Replacing an exponential by a rational function for a Gaussian well on the line

(a) A particle on the line has H = −d²/dx² + V with V = −12e^(−x²) (ħ²/2m = 1). E₀ is its lowest energy among odd states. Enclose E₀ using only rational arithmetic for the lower bound.
(b) As in (a), with V = −80e^(−x²).

Bounds are rounded outwards (lower ones down, upper ones up). Gaps and percentages come from the rounded numbers as printed.

(a) Writing ψ = xf(|x|) makes f a radial function in 3 dimensions, with ∇²f = f″ + 2f′/x and weight x². Below, x stands for |x|.

For real W(x), integrating ‖f′ + Wf‖² by parts gives H = A†A + U, with A = d/dx + W and U = V + div W − W², where div W = W′ + 2W/x (it is enough to treat f that vanish near x = 0). As A†A ≥ 0, E₀ ≥ inf U, and a number lies under U if the difference can be written with no negative term. Cutting the series of e^(x²) makes the well deeper, so V may be replaced by a rational function under it.

With V ≥ −12/(1 + x²) and W = 5x/(x² + 2),
  div W − W² = −10(2x² − 3)/(x² + 2)²
  (x² + 1)(x² + 2)²(U + 5) = 5x⁶ − 7x⁴ + 2x² + 2 = (x² − 1)²(5x² + 2) + x⁴ + x² ≥ 0
so E₀ ≥ −5.

With V ≥ −12/(1 + x² + x⁴/2) and W = 11x/(2(x² + 2)),
  div W − W² = −33(3x² − 4)/(4(x² + 2)²)
  (x² + 2)²(x⁴ + 2x² + 2)(U + 33/8) = 33x⁸/8 + 69x⁴/4 − 27x²/2 + 3 = (243/16)(x² − 4/9)² + 33x⁸/8 + 33x⁴/16 ≥ 0
so E₀ ≥ −33/8 > −4.13.

With V ≥ −12/(1 + x² + x⁴/2 + x⁶/6) and W = 6x/(x² + 2),
  div W − W² = −6(5x² − 6)/(x² + 2)²
  (x² + 2)²(x⁶ + 3x⁴ + 6x² + 6)(U + 119/30) = 119x¹⁰/30 − 67x⁸/30 + 499x⁶/15 + 113x⁴/5 − 308x²/5 + 116/5 = x²(x² − 1/2)²(119x⁴/30 + 26x²/15 + 4081/120) + (2247/40)(x² − 5/8)² + 7x²/60 + 3217/2560 ≥ 0
so E₀ ≥ −119/30 > −3.97.

Upper bound. With the true V, f = e^(−ax²/2) has ⟨H⟩ = 3a/2 − 12(a/(a + 1))^(3/2), least near a = 2.15. For a = 2, E₀ ≤ 3 − 12(2/3)^(3/2) = 3 − 8√6/3 < −3.53.

So −3.97 ≤ E₀ ≤ −3.53, a gap of 14% of the kinetic energy (3.10). Numerically (uncertified) E₀ ≈ −3.622. On the same scale the lower bounds −5.00, −4.13 and −3.97 miss it by 44%, 16% and 11%, and the upper by 3.0%.

(b) With V ≥ −80/(1 + x²) and W = 31x/(2(x² + 2)),
  div W − W² = −31(29x² − 12)/(4(x² + 2)²)
  (x² + 1)(x² + 2)²(U + 227/4) = 227x⁶/4 − 21x⁴ + 9x²/4 = 49x²(x² − 3/14)² + 31x⁶/4 ≥ 0
so E₀ ≥ −227/4 = −56.75.

With V ≥ −80/(1 + x² + x⁴/2) and W = 33x/(2(x² + 2)),
  div W − W² = −33(31x² − 12)/(4(x² + 2)²)
  (x² + 2)²(x⁴ + 2x² + 2)(U + 893/16) = 893x⁸/16 + 633x⁶/8 + 1671x⁴/8 − 121x²/2 + 9/2 = (14641/72)(x² − 18/121)² + 893x⁸/16 + 633x⁶/8 + 199x⁴/36 ≥ 0
so E₀ ≥ −893/16 > −55.82.

With V ≥ −80/(1 + x² + x⁴/2 + x⁶/6) and W = 17x/(x² + 2),
  div W − W² = −34(8x² − 3)/(x² + 2)²
  (x² + 2)²(x⁶ + 3x⁴ + 6x² + 6)(U + 557/10) = 557x¹⁰/10 + 1179x⁸/10 + 2557x⁶/5 + 2667x⁴/5 − 1332x²/5 + 144/5 = (x² − 1/5)²(557x⁶/10 + 7009x⁴/50 + 540x² + 720) + 6311x⁶/250 + 29741x⁴/1250 ≥ 0
so E₀ ≥ −557/10 = −55.7.

Upper bound. With the true V, f = e^(−ax²/2) has ⟨H⟩ = 3a/2 − 80(a/(a + 1))^(3/2), least near a = 7.67. For a = 8, E₀ ≤ 12 − 80(8/9)^(3/2) = 12 − 1280√2/27 < −55.04.

So −55.70 ≤ E₀ ≤ −55.04, a gap of 5.7% of the kinetic energy (11.5). Numerically (uncertified) E₀ ≈ −55.089. On the same scale the lower bounds −56.75, −55.82 and −55.70 miss it by 14%, 6.4% and 5.3%, and the upper by 0.43%.